The best shape of cluster for the mass-imbalanced Hubbard model on the anisotropic triangular lattice at n = 1

Spin-½ electrons move on an infinite two-dimensional lattice. The bond vectors, in the lattice basis, are of two types:
  α (sides): (1,0), (0,1), with t↑ = 1, t↓ = 0.2
  β (one diagonal): (1,1), with t↑ = 0.5, t↓ = 0.1
Each site has six bonds.

  H = Σ_bonds [−t↑ T↑_ij − t↓ T↓_ij] + Σ_sites U d_i,

with T↑_ij = c†_i↑ c_j↑ + h.c., T↓_ij = c†_i↓ c_j↓ + h.c., n_i = n_i↑ + n_i↓ and d_i = n_i↑ n_i↓. Here U = 8. There is n = 1 electron per site, with any magnetization, and e is the ground-state energy per site.

Which of these clusters of five sites gives the highest lower bound on e? Sites are named by position, so 10 is the site at (1,0).
  (a) 00 01 12 23 34
  (b) 00 01 12 22 33
  (c) 00 02 11 12 23
  (d) 00 01 12 13 22
  (e) 00 01 11 21 22
  (f) 01 10 11 12 21
  (g) 00 01 02 10 11
  (h) 00 01 11 12 22
  (i) 00 01 02 11 12

Bounds are rounded outwards (lower ones down, upper ones up). Gaps come from the printed numbers.

Averaging a ground state over the lattice's symmetries keeps its energy and gives equivalent terms equal means. So if a cluster operator h has the same total coefficient, for each type of term, as one cell of H − μ Σ n_i, then e − μ = ⟨h⟩, which is at least the lowest level λ of h over all sectors of particle number and Sᶻ. Each bound has its own best μ, and a cluster's means refer to a mixture of the lowest states of h with the right density. A cell has two α bonds and one β bond, so with the sites numbered as listed, equal weights are:
cluster | bonds | shape | weight of a bond (α, β) | of a site
(a) | α 12, β 23 34 45 | path | 2, 1/3 | 1/5
(b) | α 12 34, β 23 45 | path | 1, 1/2 | 1/5
(c) | α 24 34, β 13 45 | tree | 1, 1/2 | 1/5
(d) | α 12 34 35, β 23 | tree | 2/3, 1 | 1/5
(e) | α 12 23 34 45, β 13 35 | two triangles | 1/2, 1/2 | 1/5
(f) | α 13 23 34 35, β 14 25 | two triangles | 1/2, 1/2 | 1/5
(g) | α 12 14 23 25 45, β 15 | two triangles, one dangling site | 2/5, 1 | 1/5
(h) | α 12 23 34 45, β 13 24 35 | three triangles | 1/2, 1/3 | 1/5
(i) | α 12 23 24 35 45, β 14 25 | three triangles | 2/5, 1/2 | 1/5

Upper bounds come from trial states. Uncorrelated sites, filled at random so as to minimize just the on-site terms, have energy 0. A Hartree–Fock state in a doubled cell (local spins up to 0.48, hardly any net spin, densities that differ by up to 0.09 on equivalent sites) gives e ≤ −0.2341. Separate strips holding 5/6 of the bonds, in matrix-product states of bond dimension 50, give e ≤ −0.2133. A gap is the distance from a lower bound to −0.2341, relative to the energy 0.2341 gained over the uncorrelated sites.

Each bound is at its best μ. N lists the particle numbers in one optimal mixture, with uncertified probabilities.
cluster | equal weights | optimized weights | gap | N | seconds
(a) | −1.7746 | −1.1698 | 400% | 3 (0.029), 4 (0.127), 5 (0.678), 6 (0.134), 7 (0.027), others (0.005) | 0.6
(b) | −1.3146 | −1.1501 | 391% | 4 (0.09), 5 (0.82), 6 (0.09) | 0.4
(c) | −1.0264 | −0.6603 | 182% | 4 (0.017), 5 (0.966), 6 (0.017) | 0.6
(d) | −0.9083 | −0.6634 | 183% | 4 (0.027), 5 (0.945), 6 (0.028) | 0.4
(e) | −0.6830 | −0.5576 | 138% | 5 | 0.2
(f) | −0.5896 | −0.4581 | 96% | 5 | 0.2
(g) | −0.5725 | −0.4623 | 97% | 4 (0.024), 5 (0.951), 6 (0.025) | 0.4
(h) | −0.6520 | −0.5327 | 128% | 5 | 0.6
(i) | −0.4866 | −0.4044 | 73% | 5 (0.998), others (0.002) | 0.7

Cluster (i) is best either way. Reweighting helps (a) most, by 0.6048.

The weights of (a), at μ = 4, round to
  h = −0.4 T↓_12 − 0.1 T↓_23 − 2 T↑_12 − 0.5 T↑_23 + 2.07 d_1 + 5.93 d_2 − 1.04 n_1 − 2.96 n_2.
With 0, 1, 2, … electrons the lowest levels are about 0.00, −4.26, −5.169, −5.170, −5.170, −5.170, −5.170, −5.170, −5.169, −4.27, 0.00. The proved minimum gives e ≥ −5.1701 + 4 = −1.1701. A separate certificate, not shown, has less rounded coefficients, and its own minimum over all particle numbers gives −1.1698.

The weights of (f), at μ = 4.52, round to
  h = −0.4(T↓_13 + T↓_23 + T↓_34 + T↓_35)/4 − 0.1(T↓_14 + T↓_25)/2 − 2(T↑_13 + T↑_23 + T↑_34 + T↑_35)/4 − 0.5(T↑_14 + T↑_25)/2 + 3.61(d_1 + d_2 + d_4 + d_5)/4 + 4.39 d_3 − 2.28(n_1 + n_2 + n_4 + n_5)/4 − 2.24 n_3.
The levels are about 0.00, −2.76, −3.58, −4.27, −4.69, −4.978, −4.937, −4.76, −4.18, −3.59, −1.04. The proved minimum gives e ≥ −4.9781 + 4.52 = −0.4581.

For (i), at μ = 4.07, h is the sum over rows of the coefficient times the average of the operators.
operators | equal share | mean at equal shares (uncertified) | optimized coefficient, rounded
T↑_ij on α bonds, total −2:
  T↑_12 | 1/5 | 0.37 | −0.47
  T↑_23 | 1/5 | 0.36 | −0.57
  T↑_24 | 1/5 | 0.30 | −0.59
  T↑_35 | 1/5 | 0.36 | −0.16
  T↑_45 | 1/5 | 0.42 | −0.21
T↓_ij on α bonds, total −0.4:
  T↓_12 | 1/5 | 0.25 | −0.06
  T↓_23 | 1/5 | 0.20 | −0.1
  T↓_24 | 1/5 | 0.16 | −0.14
  T↓_35 | 1/5 | 0.23 | −0.05
  T↓_45 | 1/5 | 0.33 | −0.05
T↑_ij on β bonds, total −0.5:
  T↑_14 | 1/2 | −0.02 | −0.11
  T↑_25 | 1/2 | 0.17 | −0.39
T↓_ij on β bonds, total −0.1:
  T↓_14 | 1/2 | 0.02 | −0.04
  T↓_25 | 1/2 | −0.06 | −0.06
d_i, total 8:
  d_1 | 1/5 | 0.01 | 0
  d_2 | 1/5 | 0.10 | 5.49
  d_3 | 1/5 | 0.01 | 0.65
  d_4 | 1/5 | 0.02 | 1.13
  d_5 | 1/5 | 0.08 | 0.73
n_i, total −4.07:
  n_1 | 1/5 | 0.97 | 0
  n_2 | 1/5 | 1.08 | −2.57
  n_3 | 1/5 | 0.94 | −0.46
  n_4 | 1/5 | 0.95 | −0.67
  n_5 | 1/5 | 1.06 | −0.37
The levels are about 0.00, −3.02, −3.72, −4.19, −4.476, −4.478, −4.472, −4.35, −4.03, −3.39, −0.14. The proved minimum gives e ≥ −4.4779 + 4.07 = −0.4079. A separate certificate with less rounded coefficients gives −0.4044. Equal weights let ⟨T↑_25⟩ exceed ⟨T↑_14⟩ by 0.19, and the optimum brings both to about 0.14.

The gap 0.1703 of (i) splits among the terms of H by the difference of their uncertified means:
term | coefficient per site | mean in the bound | in the best trial state | part of the gap
T↑_ij on α bonds | −2 | 0.30369 | 0.20325 | 0.2009
T↓_ij on α bonds | −0.4 | 0.24811 | 0.05430 | 0.0775
T↑_ij on β bonds | −0.5 | 0.14191 | 0.00000 | 0.0710
T↓_ij on β bonds | −0.1 | −0.04997 | 0.00000 | −0.0050
d_i | 8 | 0.04603 | 0.02426 | −0.1742
These approximate parts add up to 0.1702.

Two shapes can share H, each adding its own λ. Pairing (i) with (f) gives −0.3971, and pairing it with (a), (b), (c), (d), (e), (g) or (h) gains nothing at this precision.

Result: −0.3971 ≤ e ≤ −0.2341, a gap of 70%. The lower bound comes from pairing (i) with (f), by a separate certificate that is not shown.

With U tripled, the optimized bounds become (a) −0.4778, (b) −0.4729, (c) −0.2266, (d) −0.2274, (e) −0.1916, (f) −0.1454, (g) −0.1544, (h) −0.1885 and (i) −0.1351, so the lead is unchanged.